The hyperfine ground state of a quantum dot with 102 nuclei

A spin 1/2, S₁, has H = Σ A S₁·I (model values, MHz) with 4 × ¹¹⁵In (I = 9/2, A = 50), 6 × ⁷⁵As (I = 3/2, A = 20), 6 × ⁷¹Ga (I = 3/2, A = 10), 6 × ⁷⁵As (I = 3/2, A = 5), 6 × ⁷⁵As (I = 3/2, A = 4), 24 × ²⁷Al (I = 5/2, A = 2) and 50 × ²⁷Al (I = 5/2, A = 1). Bound the lowest energy E₀.

Bounds are rounded outwards (lower ones down, upper ones up), term by term in the sums for δ. Errors come from the printed bounds.

E₀ is at least the sum of the minima of H's parts, and for spins a ≤ b a dot product lies between −a(b+1) and ab. Nucleus by nucleus, E₀ ≥ −4×50×(1/2)×(9/2 + 1) − 6×20×(1/2)×(3/2 + 1) − 6×10×(1/2)×(3/2 + 1) − 6×5×(1/2)×(3/2 + 1) − 6×4×(1/2)×(3/2 + 1) − 24×2×(1/2)×(5/2 + 1) − 50×1×(1/2)×(5/2 + 1) = −1014.

Call the groups' total spins S₂ to S₈. A star of bonds has no sign problem, so by Perron–Frobenius the ground state has each at its largest size, K = 4×9/2 = 18 for S₂, 6×3/2 = 9 for S₃, 6×3/2 = 9 for S₄, 6×3/2 = 9 for S₅, 6×3/2 = 9 for S₆, 24×5/2 = 60 for S₇ and 50×5/2 = 125 for S₈. Lieb–Mattis gives its total spin, S = |18 + 9 + 9 + 9 + 9 + 60 + 125 − 1/2| = 477/2. The collinear state gives E₀ ≤ −(1/2)×(50×18 + 20×9 + 10×9 + 5×9 + 4×9 + 2×60 + 1×125) = −748, and group by group E₀ ≥ −50×(1/2)×(18 + 1) − 20×(1/2)×(9 + 1) − 10×(1/2)×(9 + 1) − 5×(1/2)×(9 + 1) − 4×(1/2)×(9 + 1) − 2×(1/2)×(60 + 1) − 1×(1/2)×(125 + 1) = −794.

Slice the couplings into nested layers, each with one coupling to a sum of spins S(…):
  30 S₁·S₂ ≥ −30×(1/2)×(18 + 1) = −285
  10 S₁·S(2,3) ≥ −10×(1/2)×(27 + 1) = −140
  5 S₁·S(2,3,4) ≥ −5×(1/2)×(36 + 1) = −92.5
  S₁·S(2,3,4,5) ≥ −1×(1/2)×(45 + 1) = −23
  2 S₁·S(2…6) ≥ −2×(1/2)×(54 + 1) = −55
  S₁·S(2…7) ≥ −1×(1/2)×(114 + 1) = −57.5
  S₁·S(2…8) ≥ −1×(1/2)×(239 + 1) = −120
So E₀ ≥ −773.

For spin 1/2 and A > 0 the ground state has every group up and the central spin down, mixed with single flip-flops. Its energy is −ΣAK/2 − δ, where the secular equation reads δ = Σ A²K/(2ΣAK + 2δ − A). Here 2ΣAK = 2992 and A²K = 50²×18 = 45000, 20²×9 = 3600, 10²×9 = 900, 5²×9 = 225, 4²×9 = 144, 2²×60 = 240, 1²×125 = 125. The right side falls with δ, so upper and lower bounds alternate, starting from half the largest A:
  δ ≤ 25 gives δ ≥ 45000/2992 + 3600/3022 + 900/3032 + 225/3037 + 144/3038 + 240/3040 + 125/3041 ≥ 15.04 + 1.19 + 0.29 + 0.07 + 0.04 + 0.07 + 0.04 = 16.74
  δ ≥ 16.74 gives δ ≤ 45000/2975.48 + 3600/3005.48 + 900/3015.48 + 225/3020.48 + 144/3021.48 + 240/3023.48 + 125/3024.48 ≤ 15.13 + 1.2 + 0.3 + 0.08 + 0.05 + 0.08 + 0.05 = 16.89
So E₀ ≥ −(2992/4 + 16.89) = −764.89, and E₀ ≤ −764.74.

From above, couple spins of sizes a and b to c (a ⊗ b → c), step by step. In a coupled state Sᵢ acts as gᵢS(X) (projection theorem), with g = 1 at first. Joining X to Y adds the energy G times the product S(X)·S(Y), where G = Σ A gᵢgⱼ over the bonds between them:
  Align S(2,3) to 27: g = 1/3 for spin 9 and 2/3 for spin 18.
  Align S(4…8) to 212: g = 9/212 for spin 9, 15/53 for spin 60 and 125/212 for spin 125.
  S₁ with S(2,3), 1/2 ⊗ 27 → 53/2: product (728.75 − 0.75 − 756)/2 = −14, G = 50×(2/3) + 20×(1/3) = 40, energy −560; g scales by (0.75 − 14)/728.75 = −1/55 and 56/55.
  S(1,2,3) with S(4…8), 53/2 ⊗ 212 → 477/2: product (57120.75 − 728.75 − 45156)/2 = 5618, G = 10×(−1/55)×(9/212) + 5×(−1/55)×(9/212) + 4×(−1/55)×(9/212) + 2×(−1/55)×(15/53) + 1×(−1/55)×(125/212) = −104/2915, energy −11024/55.
So E₀ ≤ −560 − 11024/55 = −41824/55, with S = 477/2.

Diagonalizing 8 states certifies −764.862 ≤ E₀ ≤ −764.861 MHz. Measured from the upper end, and relative to the 16.861 that it gains below the collinear state, the errors are 1478% for nuclei, 173% for groups, 48% for layers, 0.17% for δ's lower bound on E₀ and 26% for the coupled state. At total Sᶻ = 477/2, ⟨Sᶻ⟩ ≈ −0.489 for S₁, 17.990 for S₂, 8.999 for S₃, 9.000 for S₄, 9.000 for S₅, 9.000 for S₆, 60.000 for S₇ and 125.000 for S₈.